Ground-state bootstrap of a Hénon–Heiles potential with quartic confinement

On the whole of ℝ², with ħ = 1, H = ½(p_x² + p_y²) + V and
  V = 0.5(x² + y²) + 0.5(x²y − y³/3) + 0.1(x² + y²)².
Bound the ground energy E₀ on both sides.

Bounds, including derived ones, are rounded outwards (lower ones down, upper ones up). Widths and growth factors come from the printed numbers, and keep two significant digits.

Expanded, V = 0.1x⁴ + 0.2x²y² + 0.1y⁴ + 0.5x²y − (1/6)y³ + 0.5x² + 0.5y². The ground state is invariant under x → −x. The partial derivatives of V are
  V_x = 0.4x³ + 0.4xy² + xy + x
  V_y = 0.4x²y + 0.4y³ + 0.5x² − 0.5y² + y
Stationarity, ⟨[H, O]⟩ = 0, gives
  O = xp_x: ⟨p_x²⟩ = 0.4⟨x⁴⟩ + 0.4⟨x²y²⟩ + ⟨x²y⟩ + ⟨x²⟩
  O = yp_y: ⟨p_y²⟩ = 0.4⟨x²y²⟩ + 0.4⟨y⁴⟩ + 0.5⟨x²y⟩ − 0.5⟨y³⟩ + ⟨y²⟩
  O = p_y: 0.4⟨x²y⟩ + 0.4⟨y³⟩ + 0.5⟨x²⟩ − 0.5⟨y²⟩ + ⟨y⟩ = 0
So E₀ = ⟨ε⟩, with ε = 0.3x⁴ + 0.6x²y² + 0.3y⁴ + 1.25x²y − (5/12)y³ + x² + y².

Every state has ⟨O†O⟩ ≥ 0, and the ground state also has ⟨O†[H, O]⟩ ≥ 0, as O cannot lower its energy. For O = ∂_x + W, with a polynomial W, these are ⟨P⟩ ≥ 0 and ⟨N⟩ ≥ 0, where
  P = xV_x + W² − W_x, N = ½V_xx − 2WV_x + 0.5|∇W|², and likewise in the other variables.

From below:
  O = ∂_x + 1.1x + 0.29xy: P₁ = 0.4x⁴ + 0.4841x²y² + 1.638x²y + 2.21x² − 0.29y − 1.1
  O = ∂_y + 1.1y + 0.15x² − 0.15y²: P₂ = 0.0225x⁴ + 0.355x²y² + 0.4225y⁴ + 0.83x²y − 0.83y³ + 2.21y² + 0.3y − 1.1
  ε − 0.5P₁ − 0.5P₂ = 0.08875x⁴ + 0.18045x²y² + 0.08875y⁴ + 0.016x²y − (1/600)y³ − 0.105x² − 0.105y² − 0.005y + 1.1
This equals 1.062 + 0.033x²y² + vᵀGv, where the positive pivots of G's Gaussian elimination show that it is a sum of squares:
  v = (y², x², y, 1), G = [0.08875, 0.073725, −1/1200, −0.055; 0.073725, 0.08875, 0.008, −0.0525; −1/1200, 0.008, 0.005, −0.0025; −0.055, −0.0525, −0.0025, 0.038], pivots ≈ 0.089, 0.028, 0.0022, 0.0019
Hence E₀ ≥ 1.062.

From above:
  O = ∂_x + 1.5x: N₃ = −1.2x⁴ − 1.2x²y² − 3x²y − 2.4x² + 0.2y² + 0.5y + 1.625
  O = ∂_y + 1.5y: N₄ = −1.2x²y² − 1.2y⁴ − 1.5x²y + 1.5y³ + 0.2x² − 2.4y² − 0.5y + 1.625
  −ε − 0.4N₃ − 0.4N₄ = 0.18x⁴ + 0.36x²y² + 0.18y⁴ + 0.55x²y − (11/60)y³ − 0.12x² − 0.12y² − 1.3
This equals −1.44 + Σ vᵀGv:
  v = (y², x², y, 1), G = [0.18, 0.009, −11/120, −0.11; 0.009, 0.18, 0.092, −0.11; −11/120, 0.092, 0.1, 0; −0.11, −0.11, 0, 0.14], pivots ≈ 0.18, 0.18, 0.0014, 0.012
  v = (xy, x), G = [0.342, 0.183; 0.183, 0.1], pivots ≈ 0.34, 0.0021
Hence E₀ ≤ 1.44.

Give weight 1 to x and y and weight 2 to each momentum. Both conditions, for all O up to a total weight, and stationarity, for products of two such O, form a semidefinite program in the moments. Its least and greatest ⟨H⟩ bound E₀, and its duals are checked exactly. The width between the bounds is relative to the zero-point energy, E₀ − min V ≈ 1.14.

constraints | free moments | lower | upper | width | seconds
⟨V⟩ with position moments only | 8 | −0.0001 | none | — | 0.02
weight 2, without ⟨O†[H, O]⟩ ≥ 0 | 7 | 1.077 | none | — | 0.03
weight 2 (8 operators) | 9 | 1.077 | 1.335 | 0.23 | 0.04
weight 3 (16 operators) | 19 | 1.1398 | 1.1455 | 0.0050 | 0.08
weight 4 (30 operators) | 29 | 1.1408198 | 1.140864 | 3.9×10⁻⁵ | 0.2
weight 5 (50 operators) | 47 | 1.14082256 | 1.14082258 | 1.8×10⁻⁸ | 0.9

Trial states give E₀ ≤ 1.1487 (Hartree product) and E₀ ≤ 1.14082258 (44 oscillator states a variable). The bootstrap's upper bound passes the first at weight 3.

With constraints left out at weight 3, each bound's distance from the opposite end of the best interval, [1.14082256, 1.14082258], grows by the factor in brackets:

restriction | lower | upper
no O above weight 2 mixes variables | 1.1363 (×4.4) | 1.179 (×8.2)
⟨O†O⟩ only without momenta | 0.574 (×550) | 1.231 (×19)
⟨O†[H, O]⟩ ≥ 0 only to weight 2, stationarity kept | 1.077 (×62) | 1.335 (×42)
no O of weight 3 acts on x | 1.107 (×33) | 1.248 (×23)
no O of weight 3 acts on y | 1.107 (×33) | 1.248 (×23)

The same constraints bound other means. The further columns are uncertified.

mean of | certified at weight 3 | a loose optimum at weight 2, without ⟨O†[H, O]⟩ ≥ 0 | Hartree product state
y | [−0.0024, 0.0023] | 0 within 10⁻⁴ | −0.0054
x² | [0.4012, 0.4071] | 0.44 | 0.39
y² | [0.4013, 0.4070] | 0.44 | 0.40
x²y² | [0.1567, 0.1660] | 0.098 | 0.16
x⁴ | [0.473, 0.493] | 0.29 | 0.45
p_x² | [0.6275, 0.6327] | 0.57 | 0.64

The covariance of x² and y² is in [−0.009, 0.005], which leaves its sign open. The variance of x is at least 0.401, so the dipole sum rule makes its polarizability at least 4 × 0.401² ≥ 0.643. The harmonic approximation min V + ½Σω, with min V ≈ 0 and ω ≈ 1, 1, gives 1, which is provably too low.